Tsirelson's bound for a Bell operator with 6 + 4 observables

Hermitian operators Aᵢ on one system and Bⱼ on another all square to 1. Let E₀ be the least mean of H over all such operators and all states. Does the bound for numbers ±1 still hold?
  (a) H = A₁(B₁ + B₂ + B₃) + A₂(B₁ − B₂ + B₃ − B₄) + A₃(B₁ + B₂ + B₄) + A₄(B₁ + B₂ + B₄) + A₅(B₂ + B₃ + B₄) + A₆(B₂ − B₃ + B₄)
  (b) H = A₁(B₁ + B₂ + B₃) + A₂(B₁ − B₂ − B₃ − B₄) + A₃(B₁ + B₂ − B₄) + A₄(B₁ + B₂ − B₄) + A₅(B₂ + B₃ + B₄) + A₆(B₂ − B₃ − B₄)
  (c) H = A₁(B₁ + 2B₂ + 2B₃) + A₂(2B₁ + B₂ − B₃ − B₄) + A₃(B₁ − 2B₂ − 2B₄) + A₄(2B₁ + B₂ + B₄) + A₅(B₂ + 2B₃ + B₄) + A₆(2B₂ − 2B₃ − B₄)

Bounds are rounded outwards (lower ones down, upper ones up). Percentages come from the rounded numbers as printed.

(a) Write H = Σ AᵢCᵢ. With numbers ±1, the best A's give −Σ|Cᵢ|, and B₁ = 1 loses nothing. The signs of the B's give Σ|Cᵢ| = 13 for ++++, 9 for +++−, 13 for ++−+, 5 for ++−−, 7 for +−++, 11 for +−+−, 5 for +−−+, 9 for +−−−. So classically H ≥ −13.

For operators, with braces for anticommutators,
  C₁² = 3 + {B₁, B₂} + {B₁, B₃} + {B₂, B₃}
  C₂² = 4 − {B₁, B₂} + {B₁, B₃} − {B₁, B₄} − {B₂, B₃} + {B₂, B₄} − {B₃, B₄}
  C₃² = 3 + {B₁, B₂} + {B₁, B₄} + {B₂, B₄}
  C₄² = 3 + {B₁, B₂} + {B₁, B₄} + {B₂, B₄}
  C₅² = 3 + {B₂, B₃} + {B₂, B₄} + {B₃, B₄}
  C₆² = 3 − {B₂, B₃} + {B₂, B₄} − {B₃, B₄}
Weights are chosen roughly in proportion to 1/√⟨Cᵢ²⟩ at a numerical minimum of ⟨H⟩. The anticommutators cancel or fit into squares: W = 4C₁² + 5C₂² + 4C₃² + 4C₄² + 5C₅² + 5C₆² = 86 + 7{B₁, B₂} + 9{B₁, B₃} + 3{B₁, B₄} − {B₂, B₃} + 23{B₂, B₄} − 5{B₃, B₄} = 160 − [(1/6)(−9B₁ + B₂ + 6B₃ + 5B₄)² + (1/6)(3B₁ − 11B₂ + 9B₄)² + (22/3)(−B₂ + B₄)² + (1/3)B₂²] ≤ 160. As ⟨AᵢCᵢ⟩² ≤ ⟨Cᵢ²⟩, Cauchy–Schwarz gives ⟨H⟩² ≤ (1/4 + 1/5 + 1/4 + 1/4 + 1/5 + 1/5)·160 = 216, and E₀ ≥ −6√6 ≥ −14.6970.

In a singlet, spin components along unit vectors a and b have the mean product −a·b, so an Aᵢ along Cᵢ gives minus its length. With Pauli matrices Z and X, take B₁ = Z, B₂ = (4/5)Z + (3/5)X, B₃ = (4/5)Z − (3/5)X, B₄ = (3/5)Z + (4/5)X. Then
  C₁ = (13/5)Z, of length 13/5
  C₂ = (2/5)Z − 2X, of length 2√26/5
  C₃ = (12/5)Z + (7/5)X, of length √193/5
  C₄ = (12/5)Z + (7/5)X, of length √193/5
  C₅ = (11/5)Z + (4/5)X, of length √137/5
  C₆ = (3/5)Z + 2X, of length √109/5
and ⟨H⟩ ≤ −14.6255, which breaks the classical bound.

Hence −14.6970 ≤ E₀ ≤ −14.6255, a gap of 4.4% of the trial state's violation of the classical bound (14.6255 − 13 = 1.6255).

(b) The signs of the B's give Σ|Cᵢ| = 11 for ++++, 11 for +++−, 5 for ++−+, 13 for ++−−, 7 for +−++, 7 for +−+−, 7 for +−−+, 11 for +−−−. So classically H ≥ −13.

For operators,
  C₁² = 3 + {B₁, B₂} + {B₁, B₃} + {B₂, B₃}
  C₂² = 4 − {B₁, B₂} − {B₁, B₃} − {B₁, B₄} + {B₂, B₃} + {B₂, B₄} + {B₃, B₄}
  C₃² = 3 + {B₁, B₂} − {B₁, B₄} − {B₂, B₄}
  C₄² = 3 + {B₁, B₂} − {B₁, B₄} − {B₂, B₄}
  C₅² = 3 + {B₂, B₃} + {B₂, B₄} + {B₃, B₄}
  C₆² = 3 − {B₂, B₃} − {B₂, B₄} + {B₃, B₄}
Then W = 4C₁² + 3C₂² + 3C₃² + 3C₄² + 4C₅² + 4C₆² = 66 + 7{B₁, B₂} + {B₁, B₃} − 9{B₁, B₄} + 7{B₂, B₃} − 3{B₂, B₄} + 11{B₃, B₄} = 116 − [(1/10)(−7B₁ + 10B₂ − 7B₃ + 3B₄)² + (1/510)(−59B₁ + 51B₃ − 89B₄)² + (1/1479)(41B₁ + 29B₄)² + (4/29)B₁²] ≤ 116. So ⟨H⟩² ≤ (1/4 + 1/3 + 1/3 + 1/3 + 1/4 + 1/4)·116 = 203, and E₀ ≥ −√203 ≥ −14.2479.

Take B₁ = Z, B₂ = (4/5)Z + (3/5)X, B₃ = −(5/13)Z + (12/13)X, B₄ = −(12/13)Z + (5/13)X. Then
  C₁ = (92/65)Z + (99/65)X, of length √18265/65
  C₂ = (98/65)Z − (124/65)X, of length 2√6245/65
  C₃ = (177/65)Z + (14/65)X, of length √1261/13
  C₄ = (177/65)Z + (14/65)X, of length √1261/13
  C₅ = −(33/65)Z + (124/65)X, of length √16465/65
  C₆ = (137/65)Z − (46/65)X, of length √20885/65
and ⟨H⟩ ≤ −14.1713, which breaks the classical bound.

Hence −14.2479 ≤ E₀ ≤ −14.1713, a gap of 6.5% of the trial state's violation of the classical bound (14.1713 − 13 = 1.1713).

(c) The signs of the B's give Σ|Cᵢ| = 18 for ++++, 14 for +++−, 14 for ++−+, 16 for ++−−, 12 for +−++, 10 for +−+−, 10 for +−−+, 16 for +−−−. So classically H ≥ −18.

For operators,
  C₁² = 9 + 2{B₁, B₂} + 2{B₁, B₃} + 4{B₂, B₃}
  C₂² = 7 + 2{B₁, B₂} − 2{B₁, B₃} − 2{B₁, B₄} − {B₂, B₃} − {B₂, B₄} + {B₃, B₄}
  C₃² = 9 − 2{B₁, B₂} − 2{B₁, B₄} + 4{B₂, B₄}
  C₄² = 6 + 2{B₁, B₂} + 2{B₁, B₄} + {B₂, B₄}
  C₅² = 6 + 2{B₂, B₃} + {B₂, B₄} + 2{B₃, B₄}
  C₆² = 9 − 4{B₂, B₃} − 2{B₂, B₄} + 2{B₃, B₄}
Then W = 4C₁² + 4C₂² + 4C₃² + 4C₄² + 4C₅² + 5C₆² = 193 + 16{B₁, B₂} − 8{B₁, B₄} + 10{B₂, B₄} + 22{B₃, B₄} = 275 − [22(B₃ − B₄)² + (1/5)(8B₁ − 10B₂ + 5B₄)² + (1/5)B₁²] ≤ 275. So ⟨H⟩² ≤ (1/4 + 1/4 + 1/4 + 1/4 + 1/4 + 1/5)·275 = 1595/4, and E₀ ≥ −√1595/2 ≥ −19.9688.

Take B₁ = Z, B₂ = (4/5)Z + (3/5)X, B₃ = X, B₄ = X. Then
  C₁ = (13/5)Z + (16/5)X, of length √17
  C₂ = (14/5)Z − (7/5)X, of length 7√5/5
  C₃ = −(3/5)Z − (16/5)X, of length √265/5
  C₄ = (14/5)Z + (8/5)X, of length 2√65/5
  C₅ = (4/5)Z + (18/5)X, of length 2√85/5
  C₆ = (8/5)Z − (9/5)X, of length √145/5
and ⟨H⟩ ≤ −19.8304, which breaks the classical bound.

Hence −19.9688 ≤ E₀ ≤ −19.8304, a gap of 7.6% of the trial state's violation of the classical bound (19.8304 − 18 = 1.8304).